Two nucleons and two Λ hyperons: energy bounds and binding

Point particles move in the three-dimensional continuum at zero total momentum, with H = Σkᵢpᵢ² + Σv(rᵢⱼ), p = −i∇, k = ħ²/2m = 20.74 (N) and 17.45 (Λ), and the model potentials
v(NN) = 145 exp(−(r/0.82)²) − 75.7 exp(−(r/1.6)²),
v(NΛ) = −35.9 exp(−r²),
v(ΛΛ) = −18.7 exp(−r²).
Energies are in MeV and lengths in fm. States are symmetric in like particles' positions. N is a nucleon with a spin-averaged force. Bound the bottom E of the spectrum for NNΛ, NΛΛ and NNΛΛ, numbering particles as written, and decide what binds.

Bounds are rounded outwards (lower ones down, upper ones up), with the levels in sums and a split-off particle's shares rounded down.

Pairs. NN has its level in [−0.082718, −0.082717]; NΛ is unbound, at 35% of the critical strength; ΛΛ is unbound, at 20% of the critical strength.

Hall–Post bounds. The kinetic energy is T = Σkᵢpᵢ², with k = ħ²/2m. If T ≥ Σaᵢⱼpᵢⱼ², with each pᵢⱼ conjugate to rᵢⱼ, then H is at least a sum of two-body operators hᵢⱼ = aᵢⱼp² + vᵢⱼ, and E is at least the sum of their lowest levels. With ordinary relative momenta, the naive shares aᵢⱼ = (kᵢ + kⱼ)/3 drop each pair's overall motion, and the improved ones, (kᵢ + kⱼ)(mᵢ + mⱼ)/Σm, drop nothing. The optimized split lets spectators in: for a tetrahedron with squared edges Dᵢⱼ, pᵢⱼ contains (Dⱼₗ − Dᵢₗ)/2Dᵢⱼ of each pₗ. Matching T whenever pᵢ = −pⱼ and the rest vanish fixes the shares, and D is tuned, then rounded to whole numbers; at the exact optimum the bound levels have equal D⟨p²⟩. The k's, the shares and their equations are exact rationals, shown rounded but used unrounded; lists go by pair type (12, 13, …). One can instead split off one particle. Its motion relative to the rest has the kinetic coefficient k + 1/Σ(1/kᵢ), and that momentum is conjugate to all its distances. So its attractive pairs can share the coefficient, any others are dropped, and their levels add to the rest's energy.

NNΛ. Splitting off Λ frees 17.45 + 10.37 = 27.82, enough for a = 13.9 in each NΛ pair, and then nothing binds it. So E is exactly that of NN.

NΛΛ. Splitting off N frees 20.74 + 8.725 = 29.465, enough for a = 14.7 in each NΛ pair, and then nothing binds it. So E is exactly that of ΛΛ.

NNΛΛ. Here k = (20.74, 20.74, 17.45, 17.45), and the pair types are 12, 13 = 14 = 23 = 24 and 34. Naive shares (13.83, 12.73, 11.63) give E ≥ −6.5669 + 4 × (−0.0254) + 0 = −6.6685; improved ones (18.95, 19.095, 18.95) give −4.2756 + 4 × 0 + 0 = −4.2756. Edges D₁₂ = 23, D₁₃ = 147 and D₃₄ = 213 give p₁₂ = (p₁ − p₂)/2, p₁₃ = (p₁ − p₃)/2 + (62/147)p₂ + (11/49)p₄ and p₃₄ = (p₃ − p₄)/2. Matching needs
a₁₂ + 0.0245 a₁₃ ≈ 41.48
(1/4) a₁₂ + 1.9645 a₁₃ + (1/4) a₃₄ ≈ 38.19
2.0995 a₁₃ + a₃₄ ≈ 34.9
so T ≈ 41.15 p₁₂² + 13.32 (p₁₃² + p₁₄² + p₂₃² + p₂₄²) + 6.933 p₃₄² and E ≥ −0.0965 + 4 × (−0.0002) − 0.0002 = −0.0975 (0.9 s), with D⟨p²⟩ ≈ (1.01, 0.962, 1.70). Splitting off Λ frees about 17.45 + 6.505 = 23.955, enough for a = 9.5 in each NΛ pair and a = 4.94 in its ΛΛ pair, so E ≥ −0.0828 + 2 × (−1.0275) − 0.5401 = −2.6779.

Upper bounds from sums of K Gaussians exp(−Σcᵢⱼrᵢⱼ²), symmetrized as needed:
system | K | E ≤ | time
NNΛΛ | 16 | −0.082207 | 0.9 s
NNΛΛ | 40 | −0.082322 | 3.4 s
Bases with ⟨H⟩ ≥ 0 are left out. Temple's inequality needs a proved bound β on the next level that lies above these, and none was found for NNΛΛ.

Results. NNΛ is provably unbound. NΛΛ is provably unbound. NNΛΛ has −0.0975 ≤ E ≤ −0.082717 (from separated fragments); whether it lies below NNΛ + Λ (at least −0.082718) is undecided, but any margin is at most 0.015.